Supersymmetric fermions on a graph of six sites and nine bonds

Spinless fermions may not occupy both ends of a bond, and the bonds are 1–2, 1–3, 2–3, 2–4, 3–4, 3–5, 3–6, 4–5, 4–6. Pᵢ projects on the states with all neighbours of i empty, and H = Σᵢ λᵢ²Pᵢ + Σ λᵢλⱼ(Pᵢc†ᵢcⱼPⱼ + h.c.), the second sum over bonds. Find the lowest eigenvalue E₀, and the particle numbers N at which it occurs, for
  (a) λ = (3, 3, 1, 1, 1, 1)
  (b) λ = (2, 3, 3, 1, 2, 2)
  (c) λ = (3, 1, 3, 3, 1, 1)
  (d) λ = (3, 2, 1, 3, 3, 3)

(a) Q = Σ λᵢcᵢPᵢ has Q² = 0 and QQ† + Q†Q = H. So H ≥ 0, and Q pairs every state of positive energy with one of the other parity. Counting configurations by N gives Witten's index 1 − 6 + 6 − 2 = −1, so E₀ = 0. With kets listing the occupied sites, created in ascending order, Q|i⟩ = λᵢ|∅⟩ and
  Q|14⟩ = −|1⟩ + 3|4⟩; Q|15⟩ = −|1⟩ + 3|5⟩; Q|16⟩ = −|1⟩ + 3|6⟩; Q|25⟩ = −|2⟩ + 3|5⟩; Q|26⟩ = −|2⟩ + 3|6⟩; Q|56⟩ = −|5⟩ + |6⟩
  Q|156⟩ = |15⟩ − |16⟩ + 3|56⟩; Q|256⟩ = |25⟩ − |26⟩ + 3|56⟩
On N = 1 to 3, Q has the ranks 1, 4, 2, whatever the λ, as rescaling each ket by the product of its λᵢ shows. A sector has as many zero-energy states as configurations, minus the ranks of Q into it and out of it. At N = 1 the number of zero-energy states is 6 − 1 − 4 = 1, namely 3|1⟩ + 3|2⟩ − 21|3⟩ + |4⟩ + |5⟩ + |6⟩. On that state Q gives the coefficients 9 + 9 − 21 + 1 + 1 + 1 on |∅⟩, and Q† gives −3 + 3 on |14⟩, −3 + 3 on |15⟩, −3 + 3 on |16⟩, −3 + 3 on |25⟩, −3 + 3 on |26⟩, −1 + 1 on |56⟩. All these sums vanish. So E₀ = 0, and it occurs only at N = 1.

(b) Now
  Q|14⟩ = −|1⟩ + 2|4⟩; Q|15⟩ = −2|1⟩ + 2|5⟩; Q|16⟩ = −2|1⟩ + 2|6⟩; Q|25⟩ = −2|2⟩ + 3|5⟩; Q|26⟩ = −2|2⟩ + 3|6⟩; Q|56⟩ = −2|5⟩ + 2|6⟩
  Q|156⟩ = 2|15⟩ − 2|16⟩ + 2|56⟩; Q|256⟩ = 2|25⟩ − 2|26⟩ + 3|56⟩
On N = 1 to 3, Q has the ranks 1, 4, 2. At N = 1 the number of zero-energy states is 6 − 1 − 4 = 1, namely 6|1⟩ + 9|2⟩ − 22|3⟩ + 3|4⟩ + 6|5⟩ + 6|6⟩. On that state Q gives the coefficients 12 + 27 − 66 + 3 + 12 + 12 on |∅⟩, and Q† gives −6 + 6 on |14⟩, −12 + 12 on |15⟩, −12 + 12 on |16⟩, −18 + 18 on |25⟩, −18 + 18 on |26⟩, −12 + 12 on |56⟩. All these sums vanish. So E₀ = 0, and it occurs only at N = 1.

(c) Now
  Q|14⟩ = −3|1⟩ + 3|4⟩; Q|15⟩ = −|1⟩ + 3|5⟩; Q|16⟩ = −|1⟩ + 3|6⟩; Q|25⟩ = −|2⟩ + |5⟩; Q|26⟩ = −|2⟩ + |6⟩; Q|56⟩ = −|5⟩ + |6⟩
  Q|156⟩ = |15⟩ − |16⟩ + 3|56⟩; Q|256⟩ = |25⟩ − |26⟩ + |56⟩
On N = 1 to 3, Q has the ranks 1, 4, 2. At N = 1 the number of zero-energy states is 6 − 1 − 4 = 1, namely 3|1⟩ + |2⟩ − 7|3⟩ + 3|4⟩ + |5⟩ + |6⟩. On that state Q gives the coefficients 9 + 1 − 21 + 9 + 1 + 1 on |∅⟩, and Q† gives −9 + 9 on |14⟩, −3 + 3 on |15⟩, −3 + 3 on |16⟩, −1 + 1 on |25⟩, −1 + 1 on |26⟩, −1 + 1 on |56⟩. All these sums vanish. So E₀ = 0, and it occurs only at N = 1.

(d) Now
  Q|14⟩ = −3|1⟩ + 3|4⟩; Q|15⟩ = −3|1⟩ + 3|5⟩; Q|16⟩ = −3|1⟩ + 3|6⟩; Q|25⟩ = −3|2⟩ + 2|5⟩; Q|26⟩ = −3|2⟩ + 2|6⟩; Q|56⟩ = −3|5⟩ + 3|6⟩
  Q|156⟩ = 3|15⟩ − 3|16⟩ + 3|56⟩; Q|256⟩ = 3|25⟩ − 3|26⟩ + 2|56⟩
On N = 1 to 3, Q has the ranks 1, 4, 2. At N = 1 the number of zero-energy states is 6 − 1 − 4 = 1, namely 3|1⟩ + 2|2⟩ − 40|3⟩ + 3|4⟩ + 3|5⟩ + 3|6⟩. On that state Q gives the coefficients 9 + 4 − 40 + 9 + 9 + 9 on |∅⟩, and Q† gives −9 + 9 on |14⟩, −9 + 9 on |15⟩, −9 + 9 on |16⟩, −6 + 6 on |25⟩, −6 + 6 on |26⟩, −9 + 9 on |56⟩. All these sums vanish. So E₀ = 0, and it occurs only at N = 1.